The spin of six strongly repelling electrons on a seven-site cluster with 17 bonds

The seven sites have one orbital each, and the 17 bonds are 1–2–…–7, 1–3, 1–5, 1–6, 1–7, 2–5, 2–6, 2–7, 3–7, 4–6, 4–7 and 5–7. The Hamiltonian is H = −t Σ hᵢⱼ + U Σ nᵢ↑nᵢ↓, where hᵢⱼ = Σσ (c†ᵢσ cⱼσ + h.c.) hops along a bond. Here t = 1, so energies are in units of t.

This finite Hubbard model holds six electrons, and E(S) is its lowest energy with total spin S. Which spin does the ground state have at large U, and from which U on can that be proved?

Each U that suffices for the proof is rounded up, as are bounds marked ≤. Ratios come from the printed numbers.

The one-electron levels are −4.93163, −0.41421, −0.32319, 1 (twice), 1.25482 and 2.41421. The fully polarized state fills the lowest six, for an energy of −2.4142 at any U. There is one hole, and the product of the matrix elements −t is negative around the loop through sites 1, 2 and 3, so Nagaoka's sign condition fails. Let T be the hopping, P project on states with no doubly occupied site, and Q = 1 − P. At U = ∞ only PTP is left.

S | multiplets in P | in Q | lowest of T | lowest of PTP
0 | 35 | 455 | −11.3381 | −3.07356
1 | 63 | 525 | −10.0149 | −3.00725
2 | 35 | 105 | −8.6007 | −2.98212
3 | 7 | 0 | −2.4142 | −2.41421

The singlet wins at U = ∞, and since that state feels no repulsion, its energy E* ≈ −3.07356 is an upper bound at every U. For another spin, let γ be the height of PTP above E*, and κ the depth of T below E*, so that Q(H − E*)Q ≥ U − κ. With B = QTP, the Schur complement shows that this spin lies above E* once U > κ + ‖B(PTP − E*)⁻¹B†‖, and more crudely once U > κ + ‖B‖²/γ. For S = 1 the crude value is about 6.9413 + 28.00/0.06631. Keeping all of QHQ gives the exact U at which the spin passes E*. Each value is rounded up and verified (0.2 s in all), and covers every larger U. S = 3 has no states in Q, and stays above E*.

S | κ | γ | ‖B‖² | U that suffices: crude | with the resolvent | with all of QHQ
1 | 6.9413 | 0.06631 | 28.00 | 430 | 394 | 386
2 | 5.5271 | 0.09144 | 20.00 | 225 | 213 | 207

So the ground state is a singlet for every U ≥ 386. The crude test asks for 1.11 times that, and the resolvent for 1.02 times. The singlet's own energy is lower at finite U, and an upper bound found at one U holds for all smaller U. Using it in place of E* extends the proof a step at a time.

from U | E(0) ≤ | first other spin to reach it | proved down to U
386 | −3.1466 | 1 | 184
184 | −3.2264 | 1 | 116
116 | −3.3150 | 1 | 82.3
82.3 | −3.4123 | 1 | 62.2
62.2 | −3.5194 | 1 | 48.9
48.9 | −3.6369 | 1 | 39.5
39.5 | −3.7657 | 1 | 32.6
32.6 | −3.9048 | 1 | 27.3

Together these prove S = 0 for all U ≥ 27.3, where we stop. Uncertified values of E(S) − E*, for the spins that depend on U, are:

U | S = 0 | S = 1 | S = 2
10 | −2.354 | −2.088 | −1.670
20 | −1.308 | −1.127 | −0.831
50 | −0.551 | −0.435 | −0.283
100 | −0.280 | −0.187 | −0.097
200 | −0.141 | −0.061 | −0.003
500 | −0.056 | 0.015 | 0.054
1000 | −0.028 | 0.041 | 0.073

Other electron numbers N < 7 go the same way.

N | E* | other S | κ | γ | ‖B‖² | U with the resolvent | with all of QHQ
2 | −8.1808 (S = 0) | 1 | −2.8350 | 2.8350 | 0.00 | 0 | 0
3 | −7.6176 (S = 1/2) | 3/2 | −1.9486 | 1.9486 | 0.00 | 0 | 0
4 | −7.0807 (S = 1) | 0 | 3.6110 | 0.1389 | 27.41 | 195 | 186
4 | the same | 2 | −2.4117 | 2.4117 | 0.00 | 0 | 0
5 | −5.1806 (S = 1/2) | 3/2 | 4.4201 | 0.1151 | 22.65 | 192 | 185
5 | the same | 5/2 | −1.5116 | 1.5116 | 0.00 | 0 | 0